Relaxation rate of a facilitated spin chain

In equilibrium the sites of an infinite chain independently hold 0 or 1, with probabilities 1/2 and 1/2. Site i is redrawn at rate 1 if at least one of the sets {i + 1} and {i − 1, i + 2, i + 3} holds only 1's, and is frozen otherwise. Bound the generator's gap Δ.

All bounds are rounded outwards (lower ones down, upper ones up). The percentage width comes from the printed bounds, as does the percentage after “at least”, which is rounded down.

Minus the generator is H = Σhᵢ, where hᵢ = g(1 − average over site i), and the rate g depends on the context, which is written with a dot for that site. A site with 111 on its right is always mobile, so that string can spread to free any site, and only constants are invariant.

On 2 free sites (in parentheses) between fixed ones, the nonzero blocks of H are
0(00,01,10,11)100 (and 5 more with this spectrum): [[1,−1,0,0], [−1,2,0,−1], [0,0,1,−1], [0,−1,−1,2]]/2, characteristic polynomial x(x − 1)(2x² − 4x + 1), eigenvalues 0, (2 − √2)/2, 1, (2 + √2)/2
0(01,11)000 (and 5 more with this spectrum): [[1,−1], [−1,1]]/2, eigenvalues 0, 1
0(01,10,11)011 (and 1 more with this spectrum): [[1,0,−1], [0,1,−1], [−1,−1,2]]/2, eigenvalues 0, 1/2, 3/2
1(00,01,10,11)110 (and 1 more with this spectrum): [[2,−1,−1,0], [−1,2,0,−1], [−1,0,2,−1], [0,−1,−1,2]]/2, eigenvalues 0, 1 (×2), 2

On 3 free sites, the slowest blocks of H are
0(000,001,010,011,100,101,110,111)100 (and 1 more with this spectrum): [[1,−1,0,0,0,0,0,0], [−1,2,0,−1,0,0,0,0], [0,0,2,−1,0,0,−1,0], [0,−1,−1,3,0,0,0,−1], [0,0,0,0,1,−1,0,0], [0,0,0,0,−1,2,0,−1], [0,0,−1,0,0,0,2,−1], [0,0,0,−1,0,−1,−1,3]]/2, characteristic polynomial x(x − 1)²(2x² − 4x + 1)(2x³ − 8x² + 8x − 1), eigenvalues 0, 0.145, (2 − √2)/2, 1 (×2), 1.40, …
0(000,001,010,011,100,101,110,111)110 (and 1 more with this spectrum): [[1,−1,0,0,0,0,0,0], [−1,2,0,−1,0,0,0,0], [0,0,2,−1,0,0,−1,0], [0,−1,−1,3,0,0,0,−1], [0,0,0,0,2,−1,−1,0], [0,0,0,0,−1,2,0,−1], [0,0,−1,0,−1,0,3,−1], [0,0,0,−1,0,−1,−1,3]]/2, characteristic polynomial x(x − 1)(2x − 3)(8x⁵ − 52x⁴ + 120x³ − 118x² + 46x − 5), eigenvalues 0, 0.173, 0.587, 1, 1.26, …

Upper bounds. A test function Σₓe^(ikx)uₓ gives Δ ≤ f/S, its Dirichlet form over its variance, per site. Below, [w] is 1 where the string w occurs and 0 elsewhere. For u = [000000] at k = 0, f sums probability × rate × |change|² over one direction of each move that contributes: 00000(1→0)1 1/128 × 1/2 × 1. S is the Fourier sum of the covariances at all distances. The best few distinct bounds from each length of string, with k the best multiple of π/2 or π/3 for each u:
u | mean | covariance at distance 0, 1, … | k | S | f | Δ ≤
[0] | 1/2 | 1/4 | 0 | 1/4 | 9/64 | 9/16
[00] | 1/4 | 3/16, 1/16 | 0 | 5/16 | 5/64 | 1/4
[10] | 1/4 | 3/16, −1/16 | π | 5/16 | 1/8 | 2/5
[000] | 1/8 | 7/64, 3/64, 1/64 | 0 | 15/64 | 1/32 | 2/15
[100] | 1/8 | 7/64, −1/64, −1/64 | π/2 | 9/64 | 3/64 | 1/3
[0000] | 1/16 | 15/256, 7/256, 3/256, 1/256 | 0 | 37/256 | 1/64 | 4/37
[00000] | 1/32 | 31/1024, 15/1024, 7/1024, 3/1024, … | 0 | 83/1024 | 1/128 | 8/83
[000000] | 1/64 | 63/4096, 31/4096, 15/4096, 7/4096, … | 0 | 177/4096 | 1/256 | 16/177
Optimizing u on 2, 3, 7, 9 sites (2, 4, 64, 256 parameters, 0.3 s) gives Δ ≤ 0.236, 0.120, 0.0574, 0.0497 at k = 0.

Lower bounds. Let εₘ be the least nonzero level of m consecutive terms with the worst fixed boundary. Terms more than 3 apart commute, so their products are ≥ 0, and ‖h‖ ≤ 1. Squaring the block and adding its translates, as Knabe did, then gives Δ ≥ (mεₘ − 3²)/(m − 3), which no length below makes positive. More flexibly, a semidefinite program makes Σᵢⱼhᵢhⱼ/(m − |i − j|) − γΣhᵢ/m + Y⊗1 − 1⊗Y ≥ 0 on the block, where Y acts on the excited states of m − 1 terms, within each class of strings that they connect. Over all translates Y cancels and only distant products are missing, so H² ≥ γH and Δ ≥ γ.
m | largest matrix | εₘ ≥ | that boundary | unknowns in Y | γ | seconds
4 | 16 | 0.1118 | 0…100 | 296 | 0.00577 | 0.1
5 | 32 | 0.0868 | 0…100 | 1304 | 0.0242 | 1
6 | 64 | 0.0724 | 0…100 | 5464 | 0.0298 | 37
7 | 128 | 0.0633 | 0…100 | – | not run | 0.1
8 | 256 | 0.0572 | 0…100 | – | not run | 0.5

What mattered at m = 5. Each version of that inequality is limited by a worst block state (uncertified), whose products at distance 0, 1, … add up to about the best γ, in units of its energy. With Y = 0 it has 22, 19, 27, 25, 7% of its energy on successive terms (averaged over degenerate states), whereas Y forces equal shares.
version | % of its energy in the leading contexts | products by distance | γ
Y = 0 | 0·111: 43, 1·011: 25, 0·101: 13, 1·110: 5, the rest: 14 | 1.000, −0.377, −0.703, −0.191, 0.008 | none
no products beyond distance 3 | 0·111: 39, 0·110: 26, 0·101: 16, 0·100: 5, the rest: 14 | 1.0000, −1.0108, 0.0214, 0.0004 | 0.0109
full | 0·111: 40, 0·110: 27, 0·101: 15, 0·100: 5, the rest: 13 | 1.0000, −1.0309, 0.0502, 0.0015, 0.0035 | 0.0242

So 0.0298 ≤ Δ ≤ 0.0497, a width of 40% of the upper bound. The level ε₈ exceeds Δ by at least 15%.